Bosons with attraction between neighbours on the square lattice at filling 1/2

Each site of the infinite square lattice holds any number of bosons, n = b†b. A site has 4 neighbours.
H = −Σ_⟨ij⟩ K_ij − 0.2 Σ_⟨ij⟩ n_i n_j + Σ u_i, with K_ij = b_i†b_j + h.c. and u = 2n(n − 1).
Bound e, the lowest energy per site at mean density ⟨n⟩ = 1/2.

Bounds and percentage ranges are rounded outwards (lower ends down, upper ends up). Gaps and other percentages come from the printed numbers.

Anderson's bound writes H as a sum of overlapping cluster Hamiltonians h, each at least its lowest level. A chemical potential handles the density: replacing u by v = u + 3n shifts e by 1.5. Each h conserves N = Σ n, so small N can be diagonalized (levels at or near the minimum are rounded down, to certified floors). For the tail of large N, h is bounded by a sum of one-site floors, since ±K_ij ≤ n_i + n_j, and 2n_i n_j ≤ n_i² + n_j².
A bond has h = −K₁₂ − 0.2n₁n₂ + ¼(v₁ + v₂). On |1, 1⟩, |2, 0⟩ (symmetrized) it is [1.3, −2; −2, 5/2]. For N = 0…3 the lowest levels are 0, −0.2501, −0.188, 0.25. For whole n the floor is 0.4n² − 0.75n ≥ 0.6n − 1.1 on each end, so h ≥ 0.6N − 2.2, which is at least 0.2 from N = 4 on. So e ≥ −1.5 + 2 × (−0.2501) ≥ −2.001.

For the star of bonds around a site, let h be 0.54u + 1.57n at the centre, plus the mean of 0.46u + 1.55n − 2K − 0.4n n_centre over its 4 neighbours. For N = 0…6 the lowest levels are 0, −0.183, −0.2697, −0.2703, −0.185, −0.012, 0.253, and none is below 0.610 from there to N = 9. For whole n the floor is 0.88n² − 1.51n ≥ 0.6n − 1.23 on the centre and 0.18n² − 0.3425n ≥ 0.6n − 1.2075 on each of 4 tips, so h ≥ 0.6N − 6.06, which is at least −0.06 from N = 10 on. The stars add up to H with u replaced by u + 3.12n, so e ≥ −1.56 − 0.2703 ≥ −1.831.

Trial states bound e from above. The best Gutzwiller product of one-site states that was found has probabilities P(0), P(1), … ≈ 0.561, 0.381, 0.055, 0.003, <0.001, … with |⟨b⟩| = 0.69. From its unrounded amplitudes, on-site energy 0.255, neighbours' interaction −0.1 and hopping −1.902 give e ≤ −1.747. Products of clusters of 2 sites, holding 1/4 of the bonds, give −1.749. Those of 4 sites, holding 1/2 of the bonds, give −1.753.

In the table, a cluster's bonds first have equal weights within a class, each with its share of its ends. Then each u, n, K_ij and n_i n_j gets its own weight. The chemical potential is optimized for every entry. Sectors up to the listed N are certified one by one, on symmetric states, which hold the lowest level by Perron–Frobenius. A double star is a bond and every bond that touches it. 'With all neighbours' adds every adjacent site, and all bonds among them. Gaps from the reweighted bounds to −1.753 are relative to T = 1.90, the size of the hopping energy in the cluster product.
clusters | sites | N ≤ | states in the largest sector | e ≥ (equal) | e ≥ (reweighted) | gap | seconds
bonds | 2 | 24 | 13 | −2.001 | −2.001 | 13% | 0.1
4-rings | 4 | 8 | 29 | −1.869 | −1.869 | 6.1% | 0.05
stars | 5 | 10 | 94 | −1.831 | −1.830 | 4.1% | 0.2
two 4-rings on one bond | 6 | 12 | 1596 | −1.831 | −1.828 | 3.9% | 0.9
double stars | 8 | 15 | 6149 | −1.814 | −1.808 | 2.9% | 2
bonds with all neighbours | 8 | 15 | 43890 | −1.812 | −1.808 | 2.9% | 22

Once averaged over the lattice's symmetries, a state has the same ⟨n⟩, ⟨u⟩ and ⟨K⟩ throughout each class, and reweighting exploits that. The optimum of the equally weighted bonds with all neighbours has these uncertified averages:
part | averages | its best share of the class's u or K
α: 2 sites of degree 4 | ⟨n⟩ = 0.50, ⟨u⟩ = 0.195 | 0.72
β: 2 sites of degree 1 | ⟨n⟩ = 0.50, ⟨u⟩ = 0.168 | 0.08
γ: 4 sites of degree 2 | ⟨n⟩ = 0.50, ⟨u⟩ = 0.183 | 0.20
1 bond α–α | ⟨K⟩ = 0.95 | 0.44
2 bonds α–β | ⟨K⟩ = 0.96 | 0.17
4 bonds α–γ | ⟨K⟩ = 0.96 | 0.36
2 bonds γ–γ | ⟨K⟩ = 0.97 | 0.03
After reweighting, ⟨u⟩ = 0.193 on sites and ⟨K⟩ = 0.96 on bonds. Leaving the weights of n, of u or of the bonds unoptimized gives −1.809, −1.809 or −1.811. With all weights free, also making equivalent sites agree on every P(n) up to n = 4 adds nothing visible. At the reweighted optimum (−1.808) the 8-site cluster has N = 4, and P(n) ≈ 0.547, 0.407, 0.045, 0.001, <0.001, … on a site of degree 4, against 0.558, 0.386, 0.053, 0.003, <0.001, … in the cluster product. Thus −1.808 ≤ e ≤ −1.753, and the Gutzwiller bound is too high by 0.31% to 3.3% of T.

With the hopping scaled by s, using reweighted double stars:
s | e ≥ | Gutzwiller e ≤ | its largest |⟨b⟩|
1/4 | −0.439 | −0.414 | 0.61
1/2 | −0.869 | −0.824 | 0.66
3/4 | −1.332 | −1.277 | 0.68
5/4 | −2.292 | −2.226 | 0.69
3/2 | −2.780 | −2.710 | 0.70
2 | −3.764 | −3.689 | 0.70
As e is concave in s, the true hopping energy at s = 1 is at least (−3.764 + 1.753)/1 = −2.011 and at most (−1.753 + 0.869)/0.5 = −1.768.